Heisenberg star of five spins with a mode that stretches one bond

With Pauli matrices X, Y, Z, and no cut-off on the quanta, whose energy is the unit,
H = h + a†a + gV(a + a†), g = 0.3,
h = 0.5(X₁ + X₂ + X₃ + X₄ + X₅) + 0.5(X₁X₂ + Y₁Y₂ + Z₁Z₂ + X₁X₃ + Y₁Y₃ + Z₁Z₃ + X₁X₄ + Y₁Y₄ + Z₁Z₄ + X₁X₅ + Y₁Y₅ + Z₁Z₅),
V = X₁X₂ + Y₁Y₂ + Z₁Z₂.
Enclose the lowest energy E.

Bounds, which may include a small safety margin, are rounded outwards (lower ones down, upper ones up). Gaps come from the printed numbers.

h has the lowest level −4.500. With |A|² = A†A, dropping |a + gV|² leaves h − 0.09V² ≥ −5.069, where
V² = 3 − 2(X₁X₂ + Y₁Y₂ + Z₁Z₂).
The bound ignores the commutators
C = [h, V] = −i(X₁Y₂Z₃ − X₁Z₂Y₃ − Y₁X₂Z₃ + Y₁Z₂X₃ + Z₁X₂Y₃ − Z₁Y₂X₃ + X₁Y₂Z₄ − X₁Z₂Y₄ − Y₁X₂Z₄ + Y₁Z₂X₄ + Z₁X₂Y₄ − Z₁Y₂X₄ + X₁Y₂Z₅ − X₁Z₂Y₅ − Y₁X₂Z₅ + Y₁Z₂X₅ + Z₁X₂Y₅ − Z₁Y₂X₅),
D = [V, C] = −4(X₁X₃ + Y₁Y₃ + Z₁Z₃ + X₁X₄ + Y₁Y₄ + Z₁Z₄ + X₁X₅ + Y₁Y₅ + Z₁Z₅ − X₂X₃ − Y₂Y₃ − Z₂Z₃ − X₂X₄ − Y₂Y₄ − Z₂Z₄ − X₂X₅ − Y₂Y₅ − Z₂Z₅),
C†C = 18 − 6(X₁X₂ + Y₁Y₂ + Z₁Z₂) − 2(X₁X₃ + Y₁Y₃ + Z₁Z₃ + X₁X₄ + Y₁Y₄ + Z₁Z₄ + X₁X₅ + Y₁Y₅ + Z₁Z₅ + X₂X₃ + Y₂Y₃ + Z₂Z₃ + X₂X₄ + Y₂Y₄ + Z₂Z₄ + X₂X₅ + Y₂Y₅ + Z₂Z₅) + 4(X₃X₄ + Y₃Y₄ + Z₃Z₄ + X₃X₅ + Y₃Y₅ + Z₃Z₅ + X₄X₅ + Y₄Y₅ + Z₄Z₅) − 4(X₁X₂X₃X₄ + Y₁Y₂Y₃Y₄ + Z₁Z₂Z₃Z₄ + X₁X₂X₃X₅ + Y₁Y₂Y₃Y₅ + Z₁Z₂Z₃Z₅ + X₁X₂X₄X₅ + Y₁Y₂Y₄Y₅ + Z₁Z₂Z₄Z₅) − 2(X₁Y₂X₃Y₄ + X₁Y₂Y₃X₄ + X₁Z₂X₃Z₄ + X₁Z₂Z₃X₄ + Y₁X₂X₃Y₄ + Y₁X₂Y₃X₄ + Y₁Z₂Y₃Z₄ + Y₁Z₂Z₃Y₄ + Z₁X₂X₃Z₄ + Z₁X₂Z₃X₄ + Z₁Y₂Y₃Z₄ + Z₁Y₂Z₃Y₄ + X₁Y₂X₃Y₅ + X₁Y₂Y₃X₅ + X₁Z₂X₃Z₅ + X₁Z₂Z₃X₅ + Y₁X₂X₃Y₅ + Y₁X₂Y₃X₅ + Y₁Z₂Y₃Z₅ + Y₁Z₂Z₃Y₅ + Z₁X₂X₃Z₅ + Z₁X₂Z₃X₅ + Z₁Y₂Y₃Z₅ + Z₁Y₂Z₃Y₅ + X₁Y₂X₄Y₅ + X₁Y₂Y₄X₅ + X₁Z₂X₄Z₅ + X₁Z₂Z₄X₅ + Y₁X₂X₄Y₅ + Y₁X₂Y₄X₅ + Y₁Z₂Y₄Z₅ + Y₁Z₂Z₄Y₅ + Z₁X₂X₄Z₅ + Z₁X₂Z₄X₅ + Z₁Y₂Y₄Z₅ + Z₁Y₂Z₄Y₅).

Eigenstates have ⟨[H, Va]⟩ = ⟨(C − V)a − gV²⟩ = 0. Adding cg times this and its adjoint turns the square into |a + g(1 − c)V − gcC|², and leaves h − g²[(1 + c²)V² − c(1 − c)D + c²C†C]. Its lowest level, a lower bound on E for any c, is at least −4.964 at c = 0.05, −4.903 at 0.1, −4.886 at 0.15, −4.912 at 0.2 and −4.983 at 0.25 (near the best of eleven values tried, 10 ms in all). For c = 0.15 the operator is
h − 0.092025V² + 0.011475D − 0.002025C†C.

The adiabatic bound works with the coordinate q = (a + a†)/2 instead. The zero-point energy of an oscillator of frequency κ gives a†a ≥ (1 − κ²)q² − (1 − κ)/2, and what is left can be minimized at each q. The lowest level of h + 0.6qV is concave in q, so it lies above its chords, and its slope is at most 1.8 in size. At q = −1.2, −1, …, 1.2 it is at least −3.933, −3.96, −4.011, −4.089, −4.197, −4.334, −4.501, −4.694, −4.911, −5.149, −5.406, −5.677, −5.962. With κ = 0.4 the worst piece is −4.378 − 1.285q + 0.84q² − 0.3, at q ≈ 0.765, so E ≥ −5.170. A finer and wider grid gives −5.168 at κ = 0.4, and a coherent state at q = 0.65 gives E ≤ −4.788.

Ritz gives −4.740 with 1 quantum, −4.814 with 2 and −4.83813 with 4. From below, E ≥ x if every 32×32 pivot Fₙ = h + n − x − (n + 1)g²VFₙ₊₁⁻¹V is positive, where a completed square shows Fₙ ≥ n/2 for large n. With that and Ritz at 17 quanta, E is in [−4.8388957, −4.8388956] (50 ms). Relative to the shift from h's level (≈ 0.339) the gaps are 68% (square), 14% (commutator) and 97% (adiabatic).

uncertified means | h | V² | D | C†C
lowest level at c = 0 | −4.47 | 6.62 | 28.32 | 60.00
at c = 0.15 | −4.44 | 6.93 | 27.16 | 60.00
Ritz state, with ⟨a†a⟩ ≈ 0.37 | −4.38 | 7.00 | 26.11 | 60.00

As g varies, with the lower bounds on the left:
g | square | commutator (c) | adiabatic (κ) | E | coherent state
0.075 | −4.534 | −4.521 (0.15) | −4.622 (0.88) | [−4.518, −4.517] | −4.512
0.15 | −4.637 | −4.586 (0.15) | −4.767 (0.75) | [−4.572, −4.571] | −4.555
0.225 | −4.814 | −4.703 (0.15) | −4.943 (0.55) | [−4.673, −4.672] | −4.638
0.3 | −5.069 | −4.886 (0.15) | −5.168 (0.4) | [−4.839, −4.838] | −4.788
0.45 | −5.851 | −5.547 (0.1) | −5.888 (0.15) | [−5.478, −5.477] | −5.430
0.6 | −7.042 | −6.700 (0.1) | −7.103 (0.1) | [−6.647, −6.646] | −6.622